A sum of squares for the transverse-field Ising model on an infinite chain with bonds up to third neighbours

Each site has a spin ½ with Pauli matrices X, Y, Z, and a string is a product of these. H is the sum of h over all shifts of the site numbers. Enclose the ground-state energy per site, e₀, for
  (a) h = −Z₁Z₂ − 2Z₁Z₃ − Z₁Z₄ − X₁
  (b) h = −2Z₁Z₂ − 2Z₁Z₃ − 2Z₁Z₄ − X₁
  (c) h = −2Z₁Z₂ − 4Z₁Z₃ − 2Z₁Z₄ − 3X₁

Bounds are rounded outwards (lower ones down, upper ones up). Unless stated otherwise, percentages come from the rounded numbers as printed.

(a) Giving each term its own lowest eigenvalue, e₀ ≥ −5. The aim is to write the energy as a constant plus squares A†A, whose means cannot be negative. H is unchanged by shifts. Average the ground state over them, and write ≃ between operators that then have equal means. In A†A, two strings with real coefficients leave a cross term only if they commute, and a relative factor i reverses that. Take
  A₁ = 10 − 4Z₂Z₅ − 7Z₃Z₅ − 2X₅ + iZ₁Y₄ − iY₄Z₅ + Z₁Z₅
    A₁†A₁ = 172 − 80Z₂Z₅ − 140Z₃Z₅ − 40X₅ + 18Z₁Z₅ + 56Z₂Z₃ − 8Z₁Z₂ − 14Z₁Z₃ + 4Y₄Y₅ ≃ 172 − 80Z₁Z₄ − 154Z₁Z₃ − 40X₁ + 18Z₁Z₅ + 48Z₁Z₂ + 4Y₁Y₂
  A₂ = 5Z₁ − 5Z₂ − iY₁ + iY₂
    A₂†A₂ = 52 − 50Z₁Z₂ − 10X₁ − 10X₂ − 2Y₁Y₂ ≃ 52 − 50Z₁Z₂ − 20X₁ − 2Y₁Y₂
Let W = A₁†A₁ + 2A₂†A₂, and compare it with the energy term by term:
operator | coefficient in W | in 80h
Z₁Z₂ | 48 + 2·(−50) = −52 | −80
Z₁Z₃ | −154 | −160
Z₁Z₄ | −80 | −80
X₁ | −40 + 2·(−20) = −80 | −80
Z₁Z₅ | 18 | 0
Y₁Y₂ | 4 + 2·(−2) = 0 | 0
1 | 172 + 2·52 = 276 | 0
So 80h ≃ W − 276 − 28Z₁Z₂ − 6Z₁Z₃ − 18Z₁Z₅. As ⟨W⟩ ≥ 0 and no string's mean exceeds 1 in size, e₀ ≥ (−276 − 28 − 6 − 18)/80 = −41/10 = −4.1.

For an upper bound, take the state (unnormalized, with Z = 1 on ↑), repeated every two sites:
  |↓↓⟩ on sites 1 and 2, with ⟨X₁⟩ = ⟨X₂⟩ = 0, ⟨Z₁⟩ = ⟨Z₂⟩ = −1, ⟨Z₁Z₂⟩ = 1
A term's mean is the product of its parts' means in the blocks. The terms of h and of its shift by 1 give e₀ ≤ [−1 − 2·(−1)·(−1) − (−1)·(−1) − (−1)·(−1) − 2·(−1)·(−1) − (−1)·(−1)]/2 = −4.

Hence −4.1 ≤ e₀ ≤ −4, a gap of 2.5% of the trial energy's depth below the spectrum's mean (at 0). A ring of 12 sites gives −4.063 (uncertified). Of the unrounded lower bound's slack in that ring, in shares rounded to add up, the squares in turn hold 54%, 19%, and the leftover terms 27%.

(b) Term by term, e₀ ≥ −7. Average as before. Take
  A₁ = 3Z₁Z₂ + 3Z₁Z₃ − 6Z₁Z₄ + iZ₁Y₄
    A₁†A₁ = 55 + 18Z₂Z₃ − 36Z₂Z₄ − 36Z₃Z₄ − 12X₄ ≃ 55 − 18Z₁Z₂ − 36Z₁Z₃ − 12X₁
  A₂ = 6Z₁ − 6Z₄ − iY₁
    A₂†A₂ = 73 − 72Z₁Z₄ − 12X₁
Let W = 2A₁†A₁ + A₂†A₂:
operator | in W | in 36h
Z₁Z₂ | 2·(−18) = −36 | −72
Z₁Z₃ | 2·(−36) = −72 | −72
Z₁Z₄ | −72 | −72
X₁ | 2·(−12) − 12 = −36 | −36
1 | 2·55 + 73 = 183 | 0
So 36h ≃ W − 183 − 36Z₁Z₂. Thus e₀ ≥ (−183 − 36)/36 = −73/12 ≥ −6.0834.

For an upper bound, take the uniform mixture with Z₁Z₂ = Z₁Z₃ = 1, repeated every two sites. Only products of the fixed strings have nonzero means, so ⟨Z₁Z₄⟩ = ⟨Z₂Z₃⟩ = ⟨Z₂Z₄⟩ = ⟨Z₂Z₅⟩ = 1, ⟨X₁⟩ = ⟨X₂⟩ = 0. The terms of h and of its shift by 1 give e₀ ≤ [−2 − 2 − 2 − 2 − 2 − 2]/2 = −6.

Hence −6.0834 ≤ e₀ ≤ −6, a gap of 1.4% of the trial energy's depth below the spectrum's mean (at 0). A ring of 12 sites gives −6.042. The squares hold 50%, 33%, and the leftover terms 17%.

(c) Term by term, e₀ ≥ −11. Average as before. Take
  A₁ = 10 − 5Z₁Z₂ − 6Z₁Z₄ − 3X₁ − 2iZ₁Y₃ + 2iZ₂Y₃
    A₁†A₁ = 178 − 108Z₁Z₂ − 120Z₁Z₄ − 60X₁ + 60Z₂Z₄ + 12Y₁Y₃ ≃ 178 − 108Z₁Z₂ − 120Z₁Z₄ − 60X₁ + 60Z₁Z₃ + 12Y₁Y₃
  A₂ = 5Z₁ − 5Z₃ − iY₁ + iY₃
    A₂†A₂ = 52 − 50Z₁Z₃ − 10X₁ − 10X₃ − 2Y₁Y₃ ≃ 52 − 50Z₁Z₃ − 20X₁ − 2Y₁Y₃
Let W = A₁†A₁ + 6A₂†A₂:
operator | in W | in 60h
Z₁Z₂ | −108 | −120
Z₁Z₃ | 60 + 6·(−50) = −240 | −240
Z₁Z₄ | −120 | −120
X₁ | −60 + 6·(−20) = −180 | −180
Y₁Y₃ | 12 + 6·(−2) = 0 | 0
1 | 178 + 6·52 = 490 | 0
So 60h ≃ W − 490 − 12Z₁Z₂. Thus e₀ ≥ (−490 − 12)/60 = −251/30 ≥ −8.3667.

For an upper bound, take the state, repeated every two sites:
  |↑↓⟩ + |↓↑⟩ + 7|↓↓⟩ on sites 1 and 2, with ⟨X₁⟩ = ⟨X₂⟩ = 14/51, ⟨Z₁⟩ = ⟨Z₂⟩ = −49/51, ⟨Z₁Z₂⟩ = 47/51
The terms of h and of its shift by 1 give e₀ ≤ [−2·(47/51) − 4·(−49/51)·(−49/51) − 2·(−49/51)·(−49/51) − 3·(14/51) − 2·(−49/51)·(−49/51) − 4·(−49/51)·(−49/51) − 2·(−49/51)·(−49/51) − 3·(14/51)]/2 ≤ −8.2068.

Hence −8.3667 ≤ e₀ ≤ −8.2068, a gap of 1.9% of the trial energy's depth below the spectrum's mean (at 0). A ring of 12 sites gives −8.282. The squares hold 90%, 1%, and the leftover terms 9%.